Sturmian bounds for HeH₁₀¹¹⁺ as a centred tetrahedron with a larger concentric octahedron

Nucleus 1 (charge 2) is at the origin; nuclei 2–5 (charge 1) are 0.96 from the origin along (1,1,1), (1,−1,−1), (−1,1,−1) and (−1,−1,1); nuclei 6–11 (charge 1) are 1.44 from the origin along ±x, ±y and ±z. They are held fixed. An electron in ℝ³, at distances r₁, …, r₁₁ from them, has H = −½Δ − 2/r₁ − 1/r₂ − … − 1/r₁₁ in atomic units. We enclose its ground energy E.

Bounds are rounded outwards (lower ones down, upper ones up), and the ratios Mv/v up for E's lower bound and down for its upper one. Gaps and percentages of −E come from the printed bounds.

The point group Td makes the sites within {2–5} and {6–11} equivalent. The table gives the distances Rᵢⱼ, the potential of the other charges Zⱼ, and ⟨H⟩ (rounded up) in each nucleus's own 1s orbital. Distances, overlaps and matrices are shown rounded, but used unrounded.
site | to 1 | to 2–5 | to 6–11 | Σ Zⱼ/Rᵢⱼ | 1s energy
1 | – | 0.96 (×4) | 1.44 (×6) | 8.33 | −10.0
2 | 0.96 | 1.57 (×3) | 1.18 (×3), 2.14 (×3) | 7.93 | −7.04
6 | 1.44 | 1.18 (×2), 2.14 (×2) | 2.04 (×4), 2.88 | 6.32 | −6.14
Site 1 gives E ≤ −10.0, and merging all 12 units of charge gives E ≥ −72.

In the inner product of −½Δ + k²/2, k/rᵢ = Σₙ Pᵢₙ/n, where Pᵢₙ projects on the n² Sturmians of shell n about site i (hydrogen orbitals, all with exponent k). So H ≥ −k²/2 exactly when K = Σ ZᵢPᵢₙ/n is at most k (Birman–Schwinger). Past shell N, replacing 1/n by 1/(N+1) raises K and gives a lower bound on E, while replacing it by 0 gives an upper bound. As Σₙ Pᵢₙ = 1, either leaves a finite matrix.

For N = 1, K ≤ 6 + ½Σ ZᵢPᵢ₁, and that sum's nonzero eigenvalues are those of Mᵢⱼ = S(Rᵢⱼ)Zⱼ, with the overlap S(R) = (1+kR)e^(−kR). For a positive v, the top one lies between the least and greatest (Mv)ᵢ/vᵢ (Collatz–Wielandt). At k = 7.1, S(0.96) = 0.0086, S(1.18) = 0.0021 and the rest are under 0.0005. With v = 1 the greatest ratio is 2.037. So K ≤ 6 + 2.037/2 ≤ 7.1, and E ≥ −25.205.
For the upper bound, K ≥ Σ ZᵢPᵢ₁. At k = 2.65, S(0.96) = 0.278, S(1.18) = 0.180, S(1.44) = 0.106, S(1.57) = 0.081, S(2.04) = 0.029, S(2.14) = 0.023 and S(2.88) = 0.0042. Here are M, with its columns summed over equivalent sites, and a v:
M | 1 | 2–5 | 6–11 | v | Mv/v
1 | 2 | 1.114 | 0.636 | 4 | 2.715
2 | 0.557 | 1.243 | 0.608 | 2 | 2.660
6 | 0.212 | 0.406 | 1.120 | 1 | 2.779
So K reaches 2.660 ≥ 2.65, and E ≤ −3.51125.

More shells, with k tuned, give these bounds in interval arithmetic. Only functions invariant under Td are needed, as the ground state is positive.
N | functions | tail 12/(N+1) | lower | upper | gap/(−E) | time
1 | 3 | 6 | −24.6 | −3.5 | 207% | 20 ms
2 | 8 | 4 | −14.4 | −5.6 | 86% | 20 ms
3 | 16 | 3 | −11.3 | −7.5 | 37% | 10 ms
4 | 29 | 12/5 | −10.5 | −9.0 | 15% | 20 ms
6 | 72 | 12/7 | −10.25 | −10.06 | 1.9% | 20 ms
8 | 144 | 4/3 | −10.208 | −10.139 | 0.68% | 30 ms
12 | 403 | 12/13 | −10.190 | −10.167 | 0.23% | 0.1 s
16 | 866 | 12/17 | −10.1851 | −10.1753 | 0.096% | 0.7 s
20 | 1591 | 4/7 | −10.1835 | −10.1781 | 0.053% | 2.9 s
From N = 12 to 20 the gap falls like N^−2.8. The upper bound passes site 1's −10.0 by N = 6. An uncertified Ritz calculation in 482 Gaussians gives −10.1811.

A cut only misprices the weight beyond it. Here, uncertified, are the N = 20 trial state's weights ⟨Pᵢₙ⟩ in percent, the Gaussians' ⟨1/rᵢ⟩ = −∂E/∂Zᵢ, and the same derivative of the N = 2 lower bound.
site | n=1 | 2 | 3 | 4 | 5 | 6 | n>6 | ⟨1/rᵢ⟩ | at N=2
1 | 60.2 | 32.2 | 6.7 | 0.7 | <0.1 | 0.1 | 0.1 | 2.22 | 5.12
2 | 5.2 | 20.5 | 37.8 | 27.7 | 6.0 | 0.8 | 2.0 | 1.03 | 1.77
6 | 0.5 | 4.1 | 16.8 | 33.3 | 29.2 | 9.8 | 6.3 | 0.694 | 1.72
So ⟨−½Δ⟩ ≈ −10.18 + 2×2.22 + 4×1.03 + 6×0.694 ≈ 2.5. Cutting only some sites from 16 shells to 2 drops the lower bound from −10.19 to −12.56 for {6–11} (23% of −E), −10.70 for {2–5} (5.0%) and −10.20 for {1} (0.098%).

Changing the charge of {6–11}, at N = 16:
charge | E
0.25 | [−7.0652, −7.0590]
0.5 | [−8.1043, −8.0966]
0.75 | [−9.1443, −9.1354]
1 | [−10.1851, −10.1753]
1.25 | [−11.227, −11.216]
1.5 | [−12.270, −12.258]
E is concave in it, with slope −6⟨1/r₆⟩. So the chords from 1 to 0.25 and 1.5 prove 0.69 ≤ ⟨1/r₆⟩ ≤ 0.699.